Which solvable potential comes closest to the Yukawa (Debye–Hückel) potential?

In the continuum in three dimensions, H = −½∇² + V(r) in atomic units, with V(r) = −e^(−0.05r)/r. With n radial nodes, bound the levels (n = 1, ℓ = 2), (n = 2, ℓ = 1) and (n = 3, ℓ = 0) by pointwise comparison with solvable potentials. Errors, in brackets, are relative to the binding energy.

Bounds are rounded outwards (lower ones down, upper ones up). Errors and the gap come from the printed numbers.

Let U be V plus the centrifugal term. If U − W ≥ c everywhere, min–max puts each level above c plus W's level, and U − W ≤ c puts it below. Each c is proved in interval arithmetic, for rounded parameters. Only some of the forms tried are listed. On each side the last is the best, leaving aside any that barely improves on a simpler one. Errors are measured from the middle of the node count's interval.

For n = 1, ℓ = 2, U = −e^(−0.05r)/r + 3/r², and a validated node count gives −0.0015809 < E < −0.0015808.
- The Eckart form, W = ½[s(s − 1)α²/sinh²(αr) − bα coth(αr)], has the level ½[−b²/(2n + 2s)² − α²(n + s)²] if b > 2α(n + s)². With α = 0.046, s = 2.94 and b = 1.88: W = 0.0060344088/sinh²(0.046r) − 0.04324 coth(0.046r) and U − W ≥ 0.0432199, tightest at r ≈ 6.9 and 26. Adding ½[−(1.88/7.88)² − 0.18124²] ≈ −0.0448839 gives E ≥ −0.001664 (5.3%).
- Eckart, with α = 0.045, s = 3 and b = 1.9: W = 0.006075/sinh²(0.045r) − 0.04275 coth(0.045r) and U − W ≤ 0.043048, tightest at r ≈ 17 and 71. Adding ½[−(1.9/8)² − 0.18²] ≈ −0.044403 gives E ≤ −0.00135 (15%).
The gap is 20%. This is how far the two best curves lie from U:
r | 6 | 21 | 30 | 43 | 61
probability inside r | 2% | 15% | 48% | 85% | 98%
Eckart, below | 0.000033 | 0.000027 | 0.000018 | 0.000141 | 0.000278
Eckart, above | 0.002360 | 0.000038 | 0.000119 | 0.000092 | 0.000015

For n = 2, ℓ = 1, U = −e^(−0.05r)/r + 1/r², and a validated node count gives −0.002599 < E < −0.002598.
- Eckart, with α = 0.044, s = 1.97 and b = 1.93: W = 0.0018497512/sinh²(0.044r) − 0.04246 coth(0.044r) and U − W ≥ 0.042027, tightest at r ≈ 34. Adding ½[−(1.93/7.94)² − 0.17468²] ≈ −0.044799 gives E ≥ −0.00278 (7.0%).
- Eckart, with α = 0.043, s = 2 and b = 1.9: W = 0.001849/sinh²(0.043r) − 0.04085 coth(0.043r) and U − W ≤ 0.040967, tightest at r ≈ 14 and 110. Adding ½[−(1.9/8)² − 0.172²] ≈ −0.042995 gives E ≤ −0.00202 (22%).

For n = 3, ℓ = 0, U = −e^(−0.05r)/r, and a validated node count gives −0.003092 < E < −0.003091.
- Eckart, with α = 0.045, s = 0.99 and b = 1.98: W = −0.00001002375/sinh²(0.045r) − 0.04455 coth(0.045r) and U − W ≥ 0.043534, tightest at r ≈ 30. Adding ½[−(1.98/7.98)² − 0.17955²] ≈ −0.046901 gives E ≥ −0.00337 (9.0%).
- Eckart, with α = 0.042, s = 1 and b = 1.89: W = −0.03969 coth(0.042r) and U − W ≤ 0.03969, tightest at r ≈ 14 and ∞. Adding ½[−(1.89/8)² − 0.168²] ≈ −0.042019 gives E ≤ −0.00232 (25%).

By these comparisons, the step from (n = 3, ℓ = 0) up to (n = 2, ℓ = 1) is between −0.0005 and 0.0014, which leaves their order open.